Bounds on ground-state correlations in the attractive Hubbard model on the diamond chain at n = 1

Spin-½ electrons move on an infinite one-dimensional lattice with sites A, B and C in each cell. Each cell's bonds, with the far end's cell offset in brackets, are A–B, A–C, B–A(1), C–A(1). Coordination numbers are 4 for A, and 2 for B and C.

  H = −Σ_bonds t T_ij + Σ_sites (U/2) q_i²,

with T_ij = Σ_σ (c†_iσ c_jσ + h.c.) and q_i = n_i − 1. Here t = 1 and U = −4. There is n = 1 electron per site, and e is the ground-state energy per site. What can be proved about ⟨q(A0)²⟩ and ⟨S(A0)·S(B0)⟩, with S_i the spin at i, and about other local means, in any ground state averaged over the translations and point symmetries of H? Sites are named by position, so B1 is site B of cell 1.

Bounds and proved ranges are rounded outwards (lower ends down, upper ends up). Percentages and ratios come from the printed numbers.

Averaging also over spin rotations and the particle–hole symmetry changes none of the means bounded here. The state's expectation values (moments) have the given density, and obey four more kinds of constraint. Minimizing and maximizing a mean over all symmetric moments that do so is a semidefinite program, whose dual certifies the range.

Positivity: ⟨O†O⟩ ≥ 0 for every O on one bond, and for all linear combinations of the following. Operators are taken from windows: those of radius 0 to 5, counted in bonds, around the site B0 hold 1, 3, 8, 10, 14 and 16 sites. The largest supplies c_i; b_i. That of radius 2 supplies S_i; {n_i, n_i²}; c_i c_i; c†_i c_j; c_i c_j; q_i c_j; S_i c_j; c†_i c_j c_j; S_i S_j; S_i c_l; q_i c_l. Here a pair i, j is a bond; l is two bonds from i; b_iσ = (2n_i,−σ − 1)c_iσ. Adjoints and all spin components are included. Positivity is also imposed for all O on the sites A0 B0 C0 A1. These involve 681 moments and give e ≥ −2.6487.

Energy: a ground state lies below every trial state. Uncorrelated sites, filled at random so as to minimize just the on-site terms, have energy −2. A BCS state (on-site pair amplitudes up to 0.41) gives e ≤ −2.5634. Matrix-product states of bond dimension 16, 40 and 100 give e ≤ −2.5929, −2.6132 and −2.6158. So the moments' energy is held below −2.6158.

Stationarity: ⟨[H, O]⟩ = 0 for every number-conserving O. A search among O of low degree gave 15 independent equations with no new moments, raising the bound to −2.6473. Examples follow. We write P_ij = c†_i↑ c†_i↓ c_j↓ c_j↑ + h.c., X_ij = Σ_σ (c†_iσ c_jσ + h.c.)(n_i,−σ − ½), Y_ij = Σ_σ (c†_iσ c_jσ + h.c.)(n_i,−σ − n_j,−σ)², S_ij = ½ c†_i σ c_j + h.c. (σ being the Pauli matrices) and R_kij = c†_k↑ c†_k↓ (c_i↓ c_j↑ + c_j↓ c_i↑) + h.c.
O = Σ_σ (n_i,−σ − ½) c†_iσ c_jσ − h.c., with i = A1, j = B1, gives after merging equivalent terms
  −1 + 2⟨q(A1)²⟩ − ⟨q(A1) q(B1)⟩ + 4⟨S(A1)·S(B1)⟩ + 2⟨P(A1,B1)⟩ − 2⟨Y(A1,B1)⟩ + ⟨X(A1,A2)⟩ − 0.5⟨q(A1) T(B1,C1)⟩ + 2⟨S(A1)·S(B1,C1)⟩ + ⟨R(A1,B1,C1)⟩ − 0.5⟨q(A1) T(B0,B1)⟩ + 2⟨S(A1)·S(B0,B1)⟩ + ⟨R(A1,B0,B1)⟩ − 0.5⟨q(A1) T(C0,B1)⟩ + 2⟨S(A1)·S(C0,B1)⟩ + ⟨R(A1,C0,B1)⟩ = 0.
Without stationarity, the moments found at the lowest and highest ⟨q(A0)²⟩ make it −0.70 and 0.78.
O = Σ_σ (n_i,−σ − ½) c†_iσ c_jσ − h.c., with i = B1, j = A1, gives after merging equivalent terms
  −1 + 2⟨q(B1)²⟩ − ⟨q(A1) q(B1)⟩ + 4⟨S(A1)·S(B1)⟩ + 2⟨P(A1,B1)⟩ − 2⟨Y(A1,B1)⟩ + ⟨X(B1,C1)⟩ + ⟨X(B0,B1)⟩ + ⟨X(C0,B1)⟩ − 0.5⟨q(B1) T(A1,A2)⟩ + 2⟨S(B1)·S(A1,A2)⟩ + ⟨R(B1,A1,A2)⟩ = 0.
From the best trial state's unrounded means these terms are about −1.00, 1.70, 0.23, −0.17, 0.70, −1.20, −0.13, −0.04, −0.04, 0.07, −0.18 and 0.06, which cancel to two decimals. Without stationarity, the moments found at the lowest and highest ⟨q(A0)²⟩ make it −0.37 and 0.58.

Stability: the state is a ground state of H − μN for some chemical potential μ, so ⟨O†[H − μN, O]⟩ ≥ 0. This is imposed for linear combinations of one-site operators from the window of radius 2. Particle–hole symmetry allows μ = 0, so they may add or remove particles. For Hermitian O it is the sum rule ⟨[O, [H, O]]⟩ ≥ 0:
  O = q(A0) gives 4⟨T(A0,B0)⟩ ≥ 0.

The table has the proved ranges as constraints are added, and then as some are weakened again.
constraints | ⟨q(A0)²⟩ | ⟨S(A0)·S(B0)⟩ | seconds
single bonds and energy | 0.207 to 0.986 | −0.5895 to 0.0048 | <0.1
positivity and energy | 0.641 to 0.840 | −0.0631 to −0.0271 | 3
+ stationarity | 0.682 to 0.778 | −0.0534 to −0.0371 | 3
+ stability | 0.682 to 0.778 | −0.0534 to −0.0371 | 3
all four, with the mean-field ceiling −2.5634 | 0.613 to 0.806 | −0.0632 to −0.0299 | 3
no energy ceiling | 0.565 to 0.958 | −0.0740 to −0.0019 | 3
no energy ceiling and no stability | 0.000 to 1.000 | −0.2923 to 0.2500 | 2
For ⟨q(A0)²⟩, stationarity narrows the range by 52%. With no ceiling it is 4.1 times as wide, and there stability cuts 61% of the range. For ⟨S(A0)·S(B0)⟩, stationarity narrows the range by 55%. With no ceiling it is 4.4 times as wide, and there stability cuts 87% of the range.

With all constraints, the proved ranges are these, beside uncertified values.
mean | bonds apart | proved range | best trial state | mean field
⟨q(A0)²⟩ | 0 | 0.682 to 0.778 | 0.745 | 0.717
⟨q(B0)²⟩ | 0 | 0.807 to 0.875 | 0.851 | 0.844
⟨T(A0,B0)⟩ | 1 | 0.699 to 0.811 | 0.739 | 0.721
⟨S(A0)·S(B0)⟩ | 1 | −0.0534 to −0.0371 | −0.0420 | −0.0487
⟨S(B0)·S(C0)⟩ | 2 | −0.035 to 0.000 | −0.012 | −0.011
⟨S(A0)·S(A1)⟩ | 2 | −0.046 to 0.022 | −0.006 | −0.006
⟨S(B0)·S(B1)⟩ | 2 | −0.032 to 0.022 | −0.003 | −0.001
⟨q(A0) q(B0)⟩ | 1 | −0.576 to 0.004 | −0.234 | −0.065
⟨q(B0) q(C0)⟩ | 2 | −0.248 to 0.592 | 0.102 | 0.015
⟨q(A0) q(A1)⟩ | 2 | −0.214 to 0.437 | 0.070 | 0.008
⟨q(B0) q(C1)⟩ | 2 | −0.538 to 0.690 | 0.018 | 0.002
⟨P(A0,B0)⟩ | 1 | 0.048 to 0.431 | 0.348 | 0.338

The sign of the spin correlation is antiferromagnetic for ⟨S(A0)·S(B0)⟩, and left open for ⟨S(B0)·S(C0)⟩, ⟨S(A0)·S(A1)⟩ and ⟨S(B0)·S(B1)⟩. The ranges prove, for instance, ⟨q(B0)²⟩ > ⟨q(A0)²⟩. They exclude none of the mean-field values. The energy itself is known to 5.1% of the 0.6158 gained over the uncorrelated sites: −2.6473 ≤ e ≤ −2.6158.